Size consistency of a 2-RDM bound: one C–S π bond and one lone pair of the molecule O=C=CC(=S)S, far from the π electrons of the molecule COC1=NO1

A. The molecule C₃H₂OS₂ (SMILES O=C=CC(=S)S, with its heavy atoms numbered from the left). It lies in the xy plane. Bond lengths in Å: C4–S5 1.64. We keep 4 electrons in 3 atom-centred combinations of RHF/6-31G* orbitals, and freeze the other 56. They are 1 = pz(C4), 2 = pz(S5), 3 = p(S5).

B. The molecule C₂H₃NO₂ (SMILES COC1=NO1, with its heavy atoms numbered from the left). Bond lengths in Å: C3–N 1.25. We keep 6 electrons in 4 atom-centred combinations of RHF/6-31G orbitals, and freeze the other 32. They are 4 = p(O2), 5 = p(C3), 6 = p(N), 7 = p(O5).

H = Σ h_pq E_pq + ½ Σ (pq|rs)(E_pq E_rs − δ_qr E_ps), where E_pq = a_p†a_q + b_p†b_q, and a and b annihilate up and down electrons. Our bounds are for this finite model, defined by these rounded integrals, with h_pq = h_qp, (pq|rs) = (qp|rs) = (rs|pq) and all others zero. All energies are in millihartree.
h11 = −1072, h22 = −1528, h33 = −1547, h44 = −2270, h55 = −2222, h66 = −2051, h77 = −2380, h12 = −145, h45 = −126, h46 = 8, h47 = 6, h56 = −148, h57 = −121, h67 = −54
(11|11) = 559, (11|22) = 274, (11|33) = 267, (22|22) = 462, (22|33) = 408, (33|33) = 454, (44|44) = 811, (44|55) = 359, (44|66) = 207, (44|77) = 212, (55|55) = 671, (55|66) = 357, (55|77) = 348, (66|66) = 726, (66|77) = 300, (77|77) = 812
(12|12) = 5, (13|13) = 1, (23|23) = 25, (45|45) = 4, (46|46) = 1, (56|56) = 4, (57|57) = 3, (67|67) = 1
(11|12) = −6, (22|12) = 8, (33|12) = 6, (44|45) = −11, (44|46) = 10, (44|47) = 5, (44|56) = −8, (44|57) = −4, (44|67) = 1, (55|45) = −4, (55|46) = 1, (55|47) = −1, (55|56) = −7, (55|57) = −3, (55|67) = 3, (66|45) = −6, (66|46) = 10, (66|56) = −8, (66|57) = 1, (66|67) = 4, (77|45) = −4, (77|46) = 1, (77|47) = 5, (77|57) = −7, (77|67) = 1
(13|23) = 1, (45|46) = −1, (45|56) = −1, (46|56) = −1

A and B are so far apart that they don't interact, but we treat them as one system, with one electron removed, so N = 9. Does the error of a lower bound add over the two, and how cheaply can we bound the energy E of the lowest doublet to within 1, using no density matrix that covers a whole molecule? The variational 2-RDM (two-electron reduced density matrix) lower bound, or bootstrap, is a semidefinite program. Its unknowns are the one- and two-body moments (expectation values), and it minimizes ⟨H⟩ under conditions that the true state meets. The moments that it finds, the minimizer, need not be those of any state. They can be taken real, and averaged over spin rotations, the changes of orbitals' signs that leave H unchanged and a common phase of A's orbitals. For an open shell, averaging over rotations makes the program smaller but the bound weaker. We start with the sum rules ⟨N⟩ = 9, ⟨E_pq N⟩ = 9⟨E_pq⟩ and ⟨S²⟩ = ¾, and with ⟨O†O⟩ ≥ 0 for every O that removes two electrons (the P condition), adds two (Q) or moves one (G). At each step we try further conditions, going on to larger ones, up to a limit, if none gains much. We shortlist them by their results, and from that list keep the cheapest that meets the target, or else the cheapest that gains at least half as much as the best.

For orbital 1, say, α1 = a1†a1, β1 = b1†b1, α1′ = 1 − α1, n1 = E11, q1 = n1 − 1, S1 is its spin, and s1 projects on single occupation. A configuration lists the number of electrons in each orbital. The upper bound comes from a trial state, here the lowest doublet eigenvector, at −12168.05. Its main configurations, with their weights rounded down, are 0212112 26.9%, 0212022 18.0%, 1112112 16.2%, 1112022 10.8%, 0211122 5.8%, 1111122 3.5%. Numbers are computed in floating point unless they are called proved. Proved bounds are rounded outwards. Unproved energies and gains can be off by 1 in their last digit, as we round them so that they add up. Working uses the printed numbers, an expectation value given without working uses the unrounded moments, and a 0 may be a small number rounded.

The best way to share the electrons is A with 3 electrons and spin ½, at −3493.19, and B with 6 electrons and spin 0, at −8674.86. On each alone, P, Q and G leave gaps of 0.16 and 0.00, which add up to 0.16. H has no terms that link A and B, so equally good minimizers can differ in the moments that do, and a difference or violation there may cost no energy.

Step 1. P, Q and G give −12196.72, which leaves a gap of 28.67. We show a few of the moments, rounded, in units of 10⁻³. We mostly pick ones that differ a lot from the trial state's, or that a test below depends on.
moment | meaning | trial state | minimizer
q3 | excess electrons in p(S5) of A | 0 | 428
s3 | p(S5) of A singly occupied | 1000 | 571
s6 | p(N) of B singly occupied | 527 | 689
q1q3 | excess electrons in pz(C4) of A times excess electrons in p(S5) of A | 0 | −236
S1·S2 | spin correlation of pz(C4) of A and pz(S5) of A | −275 | −339
E57 | an electron from p(O5) of B to p(C3) of B | 305 | 369
E67 | an electron from p(O5) of B to p(N) of B | −204 | −17
Against the trial state, the minimizer changes the terms of H that move no electrons by −34.1. Among the others, it saves most on moving an electron from p(O5) of B to p(C3) of B (−17.5), then an electron from p(O5) of B to p(N) of B (−16.7), then an electron from p(O2) of B to p(C3) of B (−15.0).

From the trial state to the minimizer, A's mean number of electrons goes 3.0000 → 3.4100, its variance 0.0000 → 0.0593 and its squared spin 0.7500 → 0.5000. A's energy changes by −164.88, and B's by +136.21.

At each step we separately build a bound on each molecule's own energy, and may reserve a numbered test for one of them, even if other kinds of test promise more. To find the other numbered tests, we scan thousands of simple inequalities at the minimizer, and pick a few that it breaks, favouring short ones with a large estimated gain.

(1) An odd number of electrons in pz(C4) of A and pz(S5) of A leaves a net spin. With Y = q1 + q2 + 2 q3 − 1 and T = S1 + S2, Y + 2Tz is odd, so its square is at least 1, and averaging over rotations gives 3Y² + 4T² ≥ 3.
⟨Y²⟩ = ⟨7 − 2 q1 − 2 q2 − 4 q3 − s1 − s2 − 4 s3 + 2 q1q2 + 4 q1q3 + 4 q2q3⟩ = 7000 − 2(−463) − 2(445) − 4(428) − 499 − 485 − 4(571) + 2(−469) + 4(−236) + 4(97) = 562
⟨T²⟩ = ⟨¾ s1 + ¾ s2 + 2 S1·S2⟩ = ¾(499) + ¾(485) + 2(−339) = 60
⟨3Y² + 4T² − 3⟩ = 3(562) + 4(60) − 3000 = −1074, which is impossible. The trial state gives 12.1.

Erdahl's T1 condition is ⟨O†O + OO†⟩ ≥ 0 for any sum O of products of three annihilators. The three-body terms cancel.
(2) This tests the spins and occupations of molecule A with the T1 operators u = a1b2a3 and v = b1a2a3, writing (u,v) for ⟨u†v + vu†⟩.
(u,u) = ⟨α1β2α3 + α1′β2′α3′⟩ = ⟨¼ + ¼ q1q2 + ¼ q1q3 + ¼ q2q3 − ⅓ S1·S2 + ⅓ S1·S3 − ⅓ S2·S3⟩ = 250 + ¼(−469) + ¼(−236) + ¼(97) − ⅓(−339) + ⅓(−7) − ⅓(13) ≈ 204
(v,v) = ⟨β1α2α3 + β1′α2′α3′⟩ = ⟨¼ + ¼ q1q2 + ¼ q1q3 + ¼ q2q3 − ⅓ S1·S2 − ⅓ S1·S3 + ⅓ S2·S3⟩ = 250 + ¼(−469) + ¼(−236) + ¼(97) − ⅓(−339) − ⅓(−7) + ⅓(13) ≈ 218
(u,v) = ⟨−a1†b2†b1a2⟩ = ⟨⅔ S1·S2⟩ = ⅔(−339) = −226
For O = u + v, (O,O) = 204 + 218 + 2(−226) = −30, which is impossible. The trial state gives 1.

(3) Let F be the part of H on molecule B.
Diagonalizing it for each number of electrons and spin that can occur there, and rounding down to eighths, shows that F is at least: (0, 0) 0, (1, ½) −2499.375, (2, 0) −4618.75, (2, 1) −4566.75, (3, ½) −6304.75, (3, 3/2) −6159.625, (4, 0) −7481.875, (4, 1) −7472.125, (4, 2) −7153, (5, ½) −8287.25, (5, 3/2) −7992.375, (6, 0) −8674.875, (6, 1) −8462.875, (7, ½) −8453.625, (8, 0) −7720.
With X = n4 + n5 + n6 + n7 − 6, it follows that F ≥ L = −8675.25 − 388 X. This is a subsystem constraint.
As plain numbers, the minimizer has ⟨F⟩ = −8538.65 and ⟨X⟩ = −0.41, so ⟨F − L⟩ = −8538.65 + 8675.25 + 388(−0.41) = −22.48, which is impossible. The trial state gives 0.39.

T2 is like T1, but for products of a creator followed by two annihilators. Braces limit O to some orbitals. Three sets in braces give the orbitals for each of O's three factors. Doublet or quartet limits O to that spin. We can ask that a few orbitals have a positive reduced density matrix, with only the electron numbers and spins that the other orbitals can complete. Its higher moments are new unknowns, shared with any other condition on those orbitals.
A condition's cost is its number of Lagrange multipliers: one for an equation or inequality, and r(r + 1)/2 for each spin block with r rows, which makes 3724 for P, Q and G. Its least eigenvalue is that of its matrix at the current minimizer, in the moments' units, with a row for each distinct product of operators. Its gain is the rise in the bound when we add it and solve again. A density matrix has a row for each allowed state. Higher moments are chosen to make the least eigenvalue as large as possible, even where kept conditions share them.
We usually include T1 or T2 on one whole molecule, drawn at random. To search for good orbitals for another condition, we estimate the gains of many choices, solve with up to three of the most promising, and list the best. Other candidates may just take the orbitals of a numbered test. In all we solve with 18 conditions, and list 10.
condition | cost | least eigenvalue | gain
(3) alone | 1 | – | 19.46
(1) alone | 1 | – | 17.78
(2) with any coefficients | 3 | −15 | 5.97
T1 on {1,2,3} | 37 | −24 | 10.08
quartet T2 on {5,6,7} | 45 | −1.5 | 0.11
quartet T1 on {1,4,5,6,7} | 55 | −15 | 4.56
density matrix of {5,6,7} | 104 | −0.45 | 2.58
(2) for every choice of orbitals | 105 | – | 5.62
T2 on {3}†{4,5,6}{4,5,7} | 126 | −17 | 1.23
quartet T2 on {1,2,3,6,7}†{4,6,7}{5,6,7} | 465 | −17 | 1.31
We keep (3) alone, and the gap falls to 9.21.

Step 2. The unit is now 10⁻⁴.
moment | meaning | trial state | minimizer
q3 | excess electrons in p(S5) of A | 0 | 3432
s3 | p(S5) of A singly occupied | 10000 | 6564
q1q3 | excess electrons in pz(C4) of A times excess electrons in p(S5) of A | 0 | −2192
E67 | an electron from p(O5) of B to p(N) of B | −2043 | −471
E21q3 | an electron from pz(C4) of A to pz(S5) of A, times excess electrons in p(S5) of A | 0 | 2904

A's mean number of electrons goes 3.0000 → 3.3061, its variance 0.0000 → 0.0389 and its squared spin 0.7500 → 0.5502. A's energy changes by −127.59, and B's by +118.38.

(4) An odd number of electrons in molecule A leaves a net spin. With Y = q1 + q2 + q3 and T = S1 + S2 + S3, Y + 2Tz is odd, so 3Y² + 4T² ≥ 3.
⟨Y²⟩ = ⟨3 − s1 − s2 − s3 + 2 q1q2 + 2 q1q3 + 2 q2q3⟩ = 30000 − 4640 − 4627 − 6564 + 2(−4949) + 2(−2192) + 2(720) = 1327
⟨T²⟩ = ⟨¾ s1 + ¾ s2 + ¾ s3 + 2 S1·S2 + 2 S1·S3 + 2 S2·S3⟩ = ¾(4640) + ¾(4627) + ¾(6564) + 2(−3167) + 2(−176) + 2(157) ≈ 5501
⟨3Y² + 4T² − 3⟩ = 3(1327) + 4(5501) − 30000 = −4015, which is impossible. The trial state gives 0.

(5) This tests the amplitude for moving an electron from pz(C4) of A to pz(S5) of A with the T1 operators u = a1a3b3 and v = a2a3b3.
(u,u) = ⟨α1α3β3 + α1′α3′β3′⟩ = ⟨½ − ½ s3 + ½ q1q3⟩ = 5000 − ½(6564) + ½(−2192) = 622
(v,v) = ⟨α2α3β3 + α2′α3′β3′⟩ = ⟨½ − ½ s3 + ½ q2q3⟩ = 5000 − ½(6564) + ½(720) = 2078
(u,v) = ⟨−a2†a1 + a2†a1α3 + a2†a1β3⟩ = ⟨½ E21q3⟩ = ½(2904) = 1452
For O = 2u − v, (O,O) = 4(622) + 2078 − 4(1452) = −1242, which is impossible. The trial state gives 0.

We solve with 17 conditions, and list 11.
condition | cost | least eigenvalue | gain
(5) alone | 1 | – | 3.24
(4) alone | 1 | – | 4.35
(1) alone | 1 | – | 7.61
(5) with any coefficients | 3 | −274 | 3.73
T1 on {3}{1,2}{1,2,3} | 22 | −274 | 7.33
(4) for every choice of orbitals | 35 | – | 4.35
T1 on {1,2,3} | 37 | −275 | 7.33
quartet T2 on {1,2,3} | 45 | 51 | 0.00
quartet T2 on {4,5,6,7}†{1,3}{2,3} | 78 | −118 | 0.00
density matrix of {1,2,4} | 104 | −1.4 | 0.49
quartet T1 on {1,2,3,4,5,6} | 210 | −167 | 4.35
We keep (1) alone, and the gap falls to 1.60.

Step 3.
moment | meaning | trial state | minimizer
q3 | excess electrons in p(S5) of A | 0 | 218
s2 | pz(S5) of A singly occupied | 3693 | 3858
s3 | p(S5) of A singly occupied | 10000 | 9776
E54 | an electron from p(O2) of B to p(C3) of B | 4318 | 4336
E67 | an electron from p(O5) of B to p(N) of B | −2043 | −2000

A's mean number of electrons goes 3.0000 → 3.0159, its variance 0.0000 → 0.0113 and its squared spin 0.7500 → 0.7333. A's energy changes by −7.39, and B's by +5.79.

(6) X = q1 + q2 + q3, the electrons in molecule A less 3, takes integer values, so X² ≥ X.
⟨X⟩ = ⟨q1 + q2 + q3⟩ = −5834 + 5775 + 218 = 159
⟨X²⟩ = ⟨3 − s1 − s2 − s3 + 2 q1q2 + 2 q1q3 + 2 q2q3⟩ = 30000 − 3846 − 3858 − 9776 + 2(−6136) + 2(−16) + 2(−50) = 116
⟨½X(X − 1)⟩ = ½(116) − ½(159) = −21.5, which is impossible. The trial state gives 0.

T2′ extends T2 by letting each of its two squares add its own single annihilators, on any of the same orbitals, to O.
We solve with 35 conditions, and list 12. From a long list like this one we also drop some at random, but never the best of all.
condition | cost | least eigenvalue | gain
T1 on {1}{2}{1,2,3} | 11 | −13 | 0.22
(6) for every choice of orbitals | 35 | – | 0.23
T1 on {1,2,3} | 37 | −13 | 0.26
density matrix of {4,5,6} | 104 | −1.2 | 0.00
quartet T2 on {1,2,3}†{1,3,4,5}{2,3,4,5} | 465 | −8.8 | 0.01
T1 on {1,2,3,4,6} | 875 | −13 | 0.26
T1 on {1,2,3,4,5,6} | 2695 | −13 | 0.26
T2 on {3,4,5,6,7}†{4,5,6}{5,6,7} | 2950 | −16 | 0.00
T2′ on {1,4,5,6}†{1,2,6}{1,4,5,6,7} | 7962 | −27 | 0.00
quartet T2 on {1,2,3,4,6,7}†{1,3,4,5,6,7}{2,3,4,5,6,7} | 8001 | −11 | 0.01
T2′ on {1,2,3,4,6,7} | 30201 | −82 | 0.62
T2′ on {1,3,4,5,6,7}†{1,2,3,4,5,6}{1,3,4,5,6,7} | 51957 | −67 | 0.50
The last addition has cut the gain of T1 on {1,2,3} from 7.33 to 0.26. We keep T2′ on {1,2,3,4,6,7}, and the gap falls to 0.98.

In place of our additions, the density matrices of {1,2,3} and {4,5,6,7} would treat each molecule exactly, cost 951 and leave 0.00. Since H conserves A's number of electrons, we could also fix it with further sum rules, and take the least of the bounds for all possible numbers. For those nearest the trial state's, P, Q and G alone then give −11195.86 for 2, −12168.25 for 3 and −12141.96 for 4.

Our three additions cost 30203, and meet the target. Leaving out each addition in turn would lose 8.63, 7.80 and 0.62. For comparison, P, Q and G would leave 5.42 with all of T1 at a cost of 6958, or 21.91 with all of T2′ at a cost of 74781.

For the member of the multiplet with Sz = S, which S₊ annihilates, instead of the average over rotations, P, Q and G alone would cost 10675 and leave an energy gap of 16.22.

For the conditions that we kept, the Lagrange multipliers write H as a constant plus terms with nonnegative expectation values (a sum-of-squares certificate, too long to print). Rounding them and the trial state, checking in exact arithmetic and rounding the result outwards proves −12169.04 ≤ E ≤ −12168.05.
Evaluating the certificate in the trial state shows where the remaining gap is, rounded so as to add up: 0.01 in P, 0.30 in Q, 0.01 in G, 0.39 in (3), 0.18 in (1) and 0.09 in T2′ on {1,2,3,4,6,7}.